Order of two Bloch levels at Γ in a square lattice with plane group p4mm

A particle in the infinite continuum has H = −∇² + V, with

V = C₁ + 0.5 C₂ − 0.4 C₃
C₁ = cos x + cos y
C₂ = cos 2x + cos 2y
C₃ = cos 3x cos y + cos x cos 3y

Lengths are in units of a/2π and energies of (2πħ/a)²/2m, for a square of side a. Reciprocal vectors G = (h, j) have integer entries, and |G|² = h² + j².

At Bloch vector k = (0, 0), sector A is even under (x, y) → (−x, y), and odd under (−y, −x). Sector B is even under (x, −y), and odd under (−x, y). Bound their lowest levels, E_A and E_B, and Δ = E_B − E_A.

Bounds are rounded outwards (lower ones down, upper ones up). Percentages, and bounds on Δ for this V, come from the printed numbers.

Term by term V ≥ −(1×2 + 0.5×2 + 0.4×2) = −3.8, and subdividing the cell proves V ≥ v = −1.81.

Sector A has symmetrized waves of kinetic energy 1, 4, 5, …, of which nine are needed.

function | kinetic energy t | mean square
f₁ = cos x − cos y | 1 | 1
f₂ = cos 2x − cos 2y | 4 | 1
f₃ = cos 2x cos y − cos x cos 2y | 5 | 1/2
f₄ = cos 3x − cos 3y | 9 | 1
f₅ = cos 3x cos y − cos x cos 3y | 10 | 1/2
f₆ = cos 3x cos 2y − cos 2x cos 3y | 13 | 1/2
f₇ = cos 4x − cos 4y | 16 | 1
f₈ = cos 4x cos y − cos x cos 4y | 17 | 1/2
f₉ = cos 5x cos y − cos x cos 5y | 26 | 1/2

C₁f₁ = (1/2) f₂
C₂f₁ = (1/2) f₁ − f₃ + (1/2) f₄
C₃f₁ = (1/2) f₃ − (1/2) f₄ − (1/2) f₆ + (1/2) f₈
Vf₁ = 0.25 f₁ + 0.5 f₂ − 0.7 f₃ + 0.45 f₄ + 0.2 f₆ − 0.2 f₈
C₁f₂ = (1/2) f₁ + f₃ + (1/2) f₄
C₂f₂ = (1/2) f₇
C₃f₂ = −(1/2) f₅ + (1/2) f₉
Vf₂ = 0.5 f₁ + f₃ + 0.5 f₄ + 0.2 f₅ + 0.25 f₇ − 0.2 f₉

So f₁ has energy θ = 1 + 0.25 = 1.25, and squared couplings (after normalization) w₂ = 0.5² = 0.25, w₃ = 0.7²/2 = 0.245, w₄ = 0.45² = 0.2025, w₆ = 0.2²/2 = 0.02 and w₈ = 0.2²/2 = 0.02. Orthogonal to f₁ and f₂, H ≥ t + v ≥ 5 − 1.81 = 3.19. So E = 0.964 is a lower bound if the Schur complement of H − E on f₁ and f₂ is nonnegative. Each other function lowers that by at most the product of its couplings over t + v − E, which leaves [[a, b], [b, c]], with
a = 0.286 − 0.245/2.226 − 0.2025/6.226 − 0.02/10.226 − 0.02/14.226 ≥ 0.14
c = 3.036 − 0.5/2.226 − 0.25/6.226 − 0.02/7.226 − 0.0625/13.226 − 0.02/23.226 ≥ 2.7628
|b| = |0.5 + 0.35/2.226 − 0.225/6.226| ≤ 0.6211
As a > 0 and ac ≥ b², E_A ≥ 0.964. From above, f₁ + u f₂ has energy (1.25 + u + 4 u²)/(1 + u²), and u = −0.18 gives E_A ≤ 1.162.

Sector B starts at t = 1, 2, 4, …, of which 13 are needed.

function | t | mean square
g₁ = sin x | 1 | 1/2
g₂ = sin x cos y | 2 | 1/4
g₃ = sin 2x | 4 | 1/2
g₄ = sin 2x cos y | 5 | 1/4
g₅ = sin x cos 2y | 5 | 1/4
g₆ = sin 3x | 9 | 1/2
g₇ = sin 3x cos y | 10 | 1/4
g₈ = sin x cos 3y | 10 | 1/4
g₉ = sin 2x cos 3y | 13 | 1/4
g₁₀ = sin 4x | 16 | 1/2
g₁₁ = sin 4x cos y | 17 | 1/4
g₁₂ = sin 4x cos 2y | 20 | 1/4
g₁₃ = sin 2x cos 4y | 20 | 1/4

C₁g₁ = g₂ + (1/2) g₃
C₂g₁ = −(1/2) g₁ + g₅ + (1/2) g₆
C₃g₁ = −(1/2) g₄ + (1/2) g₉ + (1/2) g₁₁
Vg₁ = −0.25 g₁ + g₂ + 0.5 g₃ + 0.2 g₄ + 0.5 g₅ + 0.25 g₆ − 0.2 g₉ − 0.2 g₁₁
C₁g₂ = (1/2) g₁ + (1/2) g₄ + (1/2) g₅
C₂g₂ = (1/2) g₇ + (1/2) g₈
C₃g₂ = −(1/4) g₃ + (1/4) g₁₀ + (1/4) g₁₂ + (1/4) g₁₃
Vg₂ = 0.5 g₁ + 0.1 g₃ + 0.5 g₄ + 0.5 g₅ + 0.25 g₇ + 0.25 g₈ − 0.1 g₁₀ − 0.1 g₁₂ − 0.1 g₁₃

Here θ = 1 − 0.25 = 0.75, and w₂ = 1²/2 = 0.5, w₃ = 0.5² = 0.25, w₄ = 0.2²/2 = 0.02, w₅ = 0.5²/2 = 0.125, w₆ = 0.25² = 0.0625, w₉ = 0.2²/2 = 0.02 and w₁₁ = 0.2²/2 = 0.02. Keeping g₁ and g₂, with E = 0.32 below 4 − 1.81:
a = 0.43 − 0.25/1.87 − 0.145/2.87 − 0.0625/6.87 − 0.02/10.87 − 0.02/14.87 ≥ 0.233
c = 0.84 − 0.01/1.87 − 0.25/2.87 − 0.0625/7.87 − 0.01/13.87 − 0.01/17.87 ≥ 0.738
|b| = |0.5 − 0.05/1.87 − 0.175/2.87| ≤ 0.413
As a > 0 and ac ≥ b², E_B ≥ 0.32. From above, g₁ + u g₂ has energy (0.75 + u + u²)/(1 + 0.5 u²), and u = −0.64 gives E_B ≤ 0.44.

So far −0.842 ≤ Δ ≤ −0.524, which already puts B lower. Now let P project on a sector's n functions of least kinetic energy, listed above or not. Ritz's upper bound ignores the rest. Schur's lower bound keeps the couplings to them, but lowers V to −1.81 among them. Aronszajn's lowers W = V + 1.81 ≥ 0 to WP(PWP)⁻¹PW, and also bounds the second level, which Temple's inequality needs.

sector | n | Ritz (upper) | Schur | Aronszajn | Temple | (upper − best lower)/splitting | time
A | 1 | 1.25 | 0.91 | 0.95 | 0.61 | 44% | 5 ms
A | 3 | 1.075 | 1.053 | 1.054 | 1.024 | 3.1% | 4 ms
A | 7 | 1.05920 | 1.05858 | 1.05860 | 1.05573 | 0.087% | 3 ms
A | 16 | 1.05864247 | 1.05864242 | 1.05864242 | 1.05864172 | 7.3×10⁻⁶% | 4 ms
B | 1 | 0.75 | −0.35 | −0.11 | −2.39 | 125% | 3 ms
B | 3 | 0.387 | 0.363 | 0.364 | 0.306 | 3.3% | 3 ms
B | 7 | 0.3751 | 0.3700 | 0.3702 | 0.3445 | 0.71% | 3 ms
B | 17 | 0.371011 | 0.370980 | 0.370980 | 0.370571 | 0.0045% | 4 ms
B | 40 | 0.37098203 | 0.37098201 | 0.37098201 | 0.37098166 | 2.9×10⁻⁶% | 6 ms

Hence −0.68766046 ≤ Δ ≤ −0.68766039, and B is lower. Among all the levels at this k (uncertified), E_A is band 5 and E_B is shared by bands 2 and 3.

First-order perturbation theory gives Δ = −0.5. Second order gives 1.25 − 0.25/3 − 0.245/4 − 0.2025/8 − 0.02/12 − 0.02/16 ≈ 1.0772 for A, which is provably too high, by about 2.7% of |Δ|. For B it gives 0.75 − 0.5/1 − 0.25/3 − 0.145/4 − 0.0625/8 − 0.02/12 − 0.02/16 ≈ 0.1197, which is provably too low, by about 37% of |Δ|.

With λV in place of V, the two unrounded second-order sums predict Δ ≈ −0.5 λ − 0.4575 λ².

λ | predicted | certified Δ
−1 | 0.0425 | [−0.000742, −0.000741]
0.25 | −0.154 | [−0.149, −0.148]
0.5 | −0.364 | [−0.327, −0.326]
1 | −0.958 | [−0.688, −0.687]
2 | −2.83 | [−1.26, −1.25]
4 | −9.32 | [−1.83, −1.82]